The magnetization curve of the spin-2 XXZ chain with single-ion anisotropy

Each site n ∈ ℤ has a spin Sₙ of length 2 (ħ = 1), and

H = H₀ − h Sᶻ_total, with H₀ = Σₙ [SˣₙSˣₙ₊₁ + SʸₙSʸₙ₊₁ + 0.5 [SᶻₙSᶻₙ₊₁ + (Sᶻₙ)²]].

Bound M, the ground state's Sᶻ per site, for h ≥ 0.

Bounds on energies, M and h are rounded outwards (lower ones down, upper ones up). Widths come from the printed bounds.

Let e(h) be the ground-state energy per site. At h = 4.2, the translates of

K = 0.5 (Sˣ₁Sˣ₂ + Sʸ₁Sʸ₂) + 0.5 (Sˣ₂Sˣ₃ + Sʸ₂Sʸ₃) + 0.25 Sᶻ₁Sᶻ₂ + 0.25 Sᶻ₂Sᶻ₃ + 0.5 (Sᶻ₂)² − 0.75 Sᶻ₁ − 2.7 Sᶻ₂ − 0.75 Sᶻ₃

add up to H. The lowest sectors of K begin at −5.866 for total Sᶻ = 1 (18 states), −6.218 for 2 (15), −6.346 for 3 (10) and −6.179 for 4 (6). So e(4.2) ≥ −6.346.

Below, L ≤ e comes in the same way from clusters of up to five spins, with optimized weights. These are separate certificates, which are not printed, and L(4.2) = −6.196 improves on the bound from K. A matrix-product state with ⟨H₀⟩ ≤ ε and magnetization m (both rounded safely) gives e ≤ U = ε − hm, rounded up. Reversing all spins shows that M ≥ 0 for h > 0. A ground state at h is a trial state at h′, so (h′ − h)M ≤ U(h) − L(h′), and the best h′ on each side gives the last column. A cluster certificate proves M = 2 for h > 7.501.

h | ε | m | U | L | proved M
0 | −3.9398 | 0 | −3.9398 | −4.029 | within ±0.22
0.6 | −3.8955 | 0.1478 | −3.9841 | −4.069 | 0 to 0.36
1.2 | −3.7623 | 0.2958 | −4.1172 | −4.199 | 0.08 to 0.51
1.8 | −3.5396 | 0.4442 | −4.3391 | −4.423 | 0.23 to 0.66
2.4 | −3.2265 | 0.5933 | −4.6504 | −4.735 | 0.37 to 0.80
3 | −2.8222 | 0.743 | −5.0512 | −5.128 | 0.52 to 0.94
3.6 | −2.325 | 0.8937 | −5.5423 | −5.614 | 0.69 to 1.09
4.2 | −1.7334 | 1.0453 | −6.1236 | −6.196 | 0.84 to 1.24
4.8 | −1.0451 | 1.1983 | −6.7969 | −6.866 | 1.00 to 1.38
5.4 | −0.2559 | 1.353 | −7.5621 | −7.62 | 1.16 to 1.51
6 | 0.6397 | 1.5101 | −8.4209 | −8.467 | 1.33 to 1.66
6.6 | 1.6558 | 1.6713 | −9.3747 | −9.416 | 1.51 to 1.81
7.2 | 2.8528 | 1.8447 | −10.429 | −10.46001 | 1.68 to 1.96
7.8 | 4 | 2 | −11.6 | −11.6 | 2

The trial magnetization rises at every step of this grid until it saturates.

At h = 3.6, the rows 3 and 4.2 give (−5.128 + 5.5423)/0.6 ≤ M ≤ (−5.5423 + 6.196)/0.6. That interval depends on the cluster as follows. The row S₁S₂S₃ beats the −6.346 of K on the same cluster, because K has simple weights in place of the optimal ones.

cluster | L(3) | L(4.2) | M(3.6) | width, as a part of saturation | time
S₁S₂ | −5.623 | −6.665 | 0 to 1.88 | 94% | 0.06 s
S₁S₂S₃ | −5.279 | −6.341 | 0.43 to 1.34 | 46% | 0.1 s
S₁…S₄ | −5.18 | −6.239 | 0.60 to 1.17 | 29% | 0.6 s
up to 5 spins | −5.128 | −6.196 | 0.69 to 1.09 | 20% | 3 s

The rounded table can't prove an exactly flat plateau, but it limits how wide one can be. A state of magnetization M has ⟨H₀⟩ ≥ L + hM for every row of the first table. To be a ground state it must lie at or below every trial energy, which is possible only between the fields listed here for chosen values of M.

M | ⟨H₀⟩ ≥ | lowest h | highest h
0 | −4.029 | 0 | (−3.7623 + 4.029)/0.2958 ≤ 0.91
1 | −1.996 | (−1.996 + 2.8222)/(1 − 0.743) ≥ 3.21 | (−1.0451 + 1.996)/(1.1983 − 1) ≤ 4.80